Slicing a valley into transverse oscillators

(a) A particle in two dimensions has H = −∇² + V with V = x⁴/2 + 16(y − x/2)² (ħ²/2m = 1). E₀ is its lowest energy. Bound E₀ from below by solving for y at fixed x, and from above by a trial state.
(b) As in (a), with V = x⁴ + 16(y − x/2)².
(c) As in (a), with V = 3x⁴ + 16(y − x/2)².

Bounds are rounded outwards (lower ones down, upper ones up). Gaps and percentages come from the rounded numbers as printed.

(a) At fixed x the y oscillator has energy at least 4. So E₀ is at least the lowest level of a particle on the line, for which now V = x⁴/2 + 4. Its ground state is even, so work on x > 0. For real W(x), integrating ‖ψ′ + Wψ‖² by parts gives H = A†A + U, with A = d/dx + W and U = V + W′ − W² (W(0) = 0 leaves no boundary term). As A†A ≥ 0, E₀ ≥ inf U, and a number lies under U if the difference can be written with no negative term.

With W = ax, U = x⁴/2 − a²x² + a + 4, and inf U is largest near a = 0.793. For W = 2x/3,
  W′ = 2/3 and W² = 4x²/9
  U = x⁴/2 − 4x²/9 + 14/3
  U − 41/9 = x⁴/2 − 4x²/9 + 1/9 = (1/2)(x² − 4/9)² + 1/81 ≥ 0
so E₀ ≥ 41/9 > 4.555.

With W = bx² + ax, U = (1/2 − b²)x⁴ − 2abx³ − a²x² + 2bx + a + 4, and inf U is largest near a = 0.750 and b = 0.250. For W = x²/4 + 3x/4,
  W′ = x/2 + 3/4 and W² = x⁴/16 + 3x³/8 + 9x²/16
  U = 7x⁴/16 − 3x³/8 − 9x²/16 + x/2 + 19/4
  U − 19/4 = 7x⁴/16 − 3x³/8 − 9x²/16 + x/2 = x(x − 1)²(7x/16 + 1/2) ≥ 0
so E₀ ≥ 19/4 = 4.75.

Upper bound, in the plane. Under ψ², let x and y − κx/2 be independent Gaussians with variances α and β, and means 0. The Gaussian has ⟨H⟩ = 1/(4α) + 1/(4β) + κ²/(16β) + 3α²/2 + 16β + 4α(1 − κ)², and α = 2/5, β = 11/80 and κ = 4/5 give E₀ ≤ 5/8 + 20/11 + 16/55 + 6/25 + 11/5 + 8/125 = 57619/11000 < 5.239.

So 4.750 ≤ E₀ ≤ 5.239, a gap of 9.4% of the zero-point energy. Numerically (uncertified) E₀ ≈ 5.2199. On the same scale the lower bounds 4.555 and 4.750 miss it by 13% and 9.0%, and the upper by 0.37%. The problem on the line has its level near 4.8416, so slicing causes 81% of the best lower bound's miss.

(b) At fixed x the y oscillator has energy at least 4. So E₀ is at least the lowest level of a particle on the line, for which now V = x⁴ + 4.

With W = ax, U = x⁴ − a²x² + a + 4, and inf U is largest near a = 1.00. For W = x,
  W′ = 1 and W² = x²
  U = x⁴ − x² + 5
  U − 19/4 = x⁴ − x² + 1/4 = (x² − 1/2)² ≥ 0
so E₀ ≥ 19/4 = 4.75.

With W = bx² + ax, U = (1 − b²)x⁴ − 2abx³ − a²x² + 2bx + a + 4, and inf U is largest near a = 0.945 and b = 0.353. For W = x²/3 + x,
  W′ = 2x/3 + 1 and W² = x⁴/9 + 2x³/3 + x²
  U = 8x⁴/9 − 2x³/3 − x² + 2x/3 + 5
  U − 29/6 = 8x⁴/9 − 2x³/3 − x² + 2x/3 + 1/6 = (x − 1)²(8x²/9 + 10x/9 + 1/9) + (2/9)(x − 1/2)² ≥ 0
so E₀ ≥ 29/6 > 4.833.

Upper bound, in the plane. The Gaussian has ⟨H⟩ = 1/(4α) + 1/(4β) + κ²/(16β) + 3α² + 16β + 4α(1 − κ)², and α = 8/25, β = 13/100 and κ = 18/25 give E₀ ≤ 25/32 + 25/13 + 81/325 + 192/625 + 52/25 + 1568/15625 < 5.442.

So 4.833 ≤ E₀ ≤ 5.442, a gap of 11% of the zero-point energy. Numerically (uncertified) E₀ ≈ 5.4200. On the same scale the lower bounds 4.750 and 4.833 miss it by 12% and 11%, and the upper by 0.41%. The problem on the line has its level near 5.0604, so slicing causes 61% of the best lower bound's miss.

(c) At fixed x the y oscillator has energy at least 4. So E₀ is at least the lowest level of a particle on the line, for which now V = 3x⁴ + 4.

With W = ax, U = 3x⁴ − a²x² + a + 4, and inf U is largest near a = 1.44. For W = 3x/2,
  W′ = 3/2 and W² = 9x²/4
  U = 3x⁴ − 9x²/4 + 11/2
  U − 325/64 = 3x⁴ − 9x²/4 + 27/64 = 3(x² − 3/8)² ≥ 0
so E₀ ≥ 325/64 > 5.07.

With W = bx² + ax, U = (3 − b²)x⁴ − 2abx³ − a²x² + 2bx + a + 4, and inf U is largest near a = 1.36 and b = 0.612. For W = 2x²/3 + 4x/3,
  W′ = 4x/3 + 4/3 and W² = 4x⁴/9 + 16x³/9 + 16x²/9
  U = 23x⁴/9 − 16x³/9 − 16x²/9 + 4x/3 + 16/3
  U − 16/3 = 23x⁴/9 − 16x³/9 − 16x²/9 + 4x/3 = x(x − 2/3)²(23x/9 + 83/189) + (25/21)x(x − 44/45)² ≥ 0
so E₀ ≥ 16/3 > 5.33.

Upper bound, in the plane. The Gaussian has ⟨H⟩ = 1/(4α) + 1/(4β) + κ²/(16β) + 9α² + 16β + 4α(1 − κ)², and α = 9/40, β = 11/80 and κ = 13/20 give E₀ ≤ 10/9 + 20/11 + 169/880 + 729/1600 + 11/5 + 441/4000 < 5.89.

So 5.33 ≤ E₀ ≤ 5.89, a gap of 9.6% of the zero-point energy. Numerically (uncertified) E₀ ≈ 5.854. On the same scale the lower bounds 5.07 and 5.33 miss it by 13% and 9.0%, and the upper by 0.61%. The problem on the line has its level near 5.529, so slicing causes 62% of the best lower bound's miss.